Casimir inequalities for the spin-(1, ½, ½, ½, ½) Heisenberg chain of corner-sharing hexagons

Each cell n ∈ ℤ has spins aₙ, bₙ, cₙ, dₙ and fₙ of lengths 1, ½, ½, ½ and ½ (ħ = 1), and

H = Σₙ [aₙ·bₙ + aₙ·cₙ + dₙ·aₙ₊₁ + fₙ·aₙ₊₁ + bₙ·dₙ + cₙ·fₙ].

Bound the ground-state energy per cell, e, in exact rationals by adding angular momenta.

Bounds and percentage ranges are rounded outwards (lower ends down, upper ends up), but a fraction's decimal after ≈ is rounded to the nearest. The gap and percentages come from the printed bounds.

Averaged over n, let x = ⟨aₙ·bₙ + aₙ·cₙ + dₙ·aₙ₊₁ + fₙ·aₙ₊₁⟩/4 and y = ⟨bₙ·dₙ + cₙ·fₙ⟩/2, so that e = 4x + 2y. A block here is two groups of spins, with one coupling inside each and one between them. The pairs in a group of total length A add up to [A(A + 1) − Σs(s + 1)]/2, and groups of lengths A ≥ B have a scalar product in [−B(A + 1), AB]. A block's lowest level, averaged over its images under the lattice's symmetries, is a linear inequality on the means, and a linear program combines these.

Single bonds give x ≥ −1 and y ≥ −3/4, so e ≥ −4 − 3/2 = −11/2 = −5.5.

Blocks of three spins:
- b₁·(a₁ + d₁) ≥ −½×(3/2 + 1), so x + y ≥ −5/4 (the last optimum had −7/4).
Then e = 2x + 2(x + y) ≥ −2 − 5/2 = −9/2 = −4.5. An optimal point is x = −1, y = −1/4.

Blocks of four spins:
- a₂·(d₁ + f₁ + b₂) ≥ −1×(3/2 + 1), so x ≥ −5/6 (was −1).
Then e = 2x + 2(x + y) ≥ −5/3 − 5/2 = −25/6 ≈ −4.1667. An optimal point is x = −5/6, y = −5/12.

Blocks of five spins:
- a₂·(d₁ + f₁ + b₂ + c₂) ≥ −1×(2 + 1), so x ≥ −3/4 (was −5/6).
Then e = 2x + 2(x + y) ≥ −3/2 − 5/2 = −4. An optimal point is x = −3/4, y = −1/2. Such blocks of six gain nothing in x and y alone.

All two-group blocks of up to six among seven consecutive spins (ordered a₁, b₁, c₁, d₁, f₁, a₂, …), with 12 unknowns, stay at −4.

From above, take products of blocks in which two groups at full length are coupled to their least total spin. The projection theorem gives the moments, and a bond between blocks has their product. Periods of 1 and 2 cells were searched.
- Single spins, repeated every two cells: point a₁, d₁, f₁, b₂, c₂ up and b₁, c₁, a₂, d₂, f₂ down. Then x = −1/2 and y = −1/4, so e ≤ −5/2 = −2.5.
- Pairs: nothing lower was found.
- Up to five spins, repeated every two cells: couple d₁ + f₁ + b₂ + c₂ (spin 2) with a₂ to total spin 1, pointing down, so that, for example, ⟨d₁·a₂⟩ = −3/4, ⟨dᶻ₁⟩ = −3/8 and ⟨aᶻ₂⟩ = 1/2; likewise d₂ + f₂ + b₃ + c₃ with a₃, pointing up. Then x = −3/4 and y = −9/64, so e ≤ −105/32 ≈ −3.2813.

Numerically, weighted clusters of 11 spins certify e ≥ −3.679 (0.2 s for the best cluster tried), and a matrix-product state of bond dimension 32 certifies e ≤ −3.623 (0.6 s). The gap between the rational bounds −4 and −105/32 is 0.719, about 20% of |e| ≈ 3.623. By the numerical bounds, the rational lower bound's own error is 44 to 53% of that gap.

The matrix-product state has x = −0.706 and y = −0.399 (uncertified). Its excess over −4 is the sum of each inequality's slack times its multiplier:

inequality | slack | multiplier | product
x ≥ −3/4 | 0.044 | 2 | 0.088
x + y ≥ −5/4 | 0.145 | 2 | 0.290

These products, from the rounded means, add up to 0.378.

With coupling J on the y bonds, e = 4x + 2Jy. The inequalities above give:

J | optimal x, y | e ≥
0 to 2 | −3/4, −1/2 | −3 − J
2 to 4 | −1/2, −3/4 | −2 − (3/2)J